Particular solutions in a convex pentagon

The vertices are A(0, 0), B(3, 1), C(3, 2), D(1, 3) and E(0, 2), anticlockwise. Enclose the lowest eigenvalues of the continuum −∇² with hard walls.

Bounds are rounded outwards (lower ones down, upper ones up), and the relative error ε is rounded up.

In polar coordinates about a corner, with θ = 0 on the next side and continuous across the polygon, write [ν] = J_ν(1.85r) sin νθ. If ν is a multiple of 180°/angle, this vanishes on both adjacent sides. The sum u of the terms below solves −∇²u = 1.85²u exactly, and is fitted to be small on the walls. Every fit starts from an accurate finite-element estimate of the level.

corner | angle | terms | r, θ at (1.2, 1.6) | value there
A | 71.57° | −3.26[2.515] − 2.57[5.030] | 2.000, 34.7° | −1.510
B | 108.43° | 1.26[1.660] − 7.54[3.320] − 3.43[4.980] | 1.897, 71.6° | 2.557
C | 116.57° | 2.41[1.544] − 7.24[3.088] + 3.18[4.633] | 1.844, 39.1° | −1.409
D | 108.43° | 2.37[1.660] − 1.09[3.320] + 9.92[4.980] | 1.414, 53.1° | 0.957
E | 135° | 1.61[4/3] + 0.11[8/3] + 8.26[4] + 3.8[16/3] | 1.265, 71.6° | 0.405

side | u at its midpoint, corner by corner | proved bound on its size along the side
AB | 2.247 − 2.168 − 0.064 = 0.015 | 0.029
BC | −0.4777 + 1.9363 − 1.4589 = −0.0003 | 0.013
CD | −0.0860 − 1.7001 + 1.7974 = 0.0113 | 0.015
DE | −0.0264 + 1.4391 − 1.4066 = 0.0061 | 0.012
EA | 0.844 − 2.189 + 1.357 = 0.012 | 0.028

On the disc of radius 1.1 about (1.2, 1.6), the angular mean of u is 1.000 J₀(1.85r), whose square integrates to 1.000²π×1.1²(J₀² + J₁²), with J₀ = 0.204 and J₁ = 0.574 at the rim. So ‖u‖ ≥ 1.18. Then ε = (wall maximum)√area/‖u‖ ≤ 0.029√6/1.18 ≤ 0.061, and Moler–Payne puts a level between 1.85²/(1 ± ε), in [3.22, 3.65]. It is λ₁, since finite elements prove λ₂ ≥ 7.32. Longer sums, with the wavenumber refitted, give:

terms | relative error ε | lower | upper | time
16 | 0.054 | 3.24 | 3.62 | 0.2 s
24 | 0.0016 | 3.428 | 3.440 | 0.2 s
32 | 5.0×10⁻⁵ | 3.43346 | 3.43381 | 0.3 s
40 | 1.1×10⁻⁶ | 3.4336286 | 3.4336363 | 0.3 s
48 | 1.9×10⁻⁷ | 3.4336317 | 3.4336331 | 0.4 s

With one corner left out and all 32 terms placed at the others, ε is 0.016 without E (ν = 4/3), 0.0054 without C (ν = 1.544), 0.0050 without D (ν = 1.660), 0.0034 without B (ν = 1.660) and 0.00038 without A (ν = 2.515).

Higher levels are enclosed in the same way, and numbered by finite-element bounds on their neighbours.

level | the one before ≤ | the next ≥ | ε, 48 terms | enclosure
2 | 3.44 | 9.22 | 4.3×10⁻⁷ | 7.3737239 to 7.3737303
3 | 7.38 | 13.0 | 8.0×10⁻⁷ | 9.312159 to 9.312174
4 | 9.32 | 14.7 | 1.2×10⁻⁶ | 13.195234 to 13.195266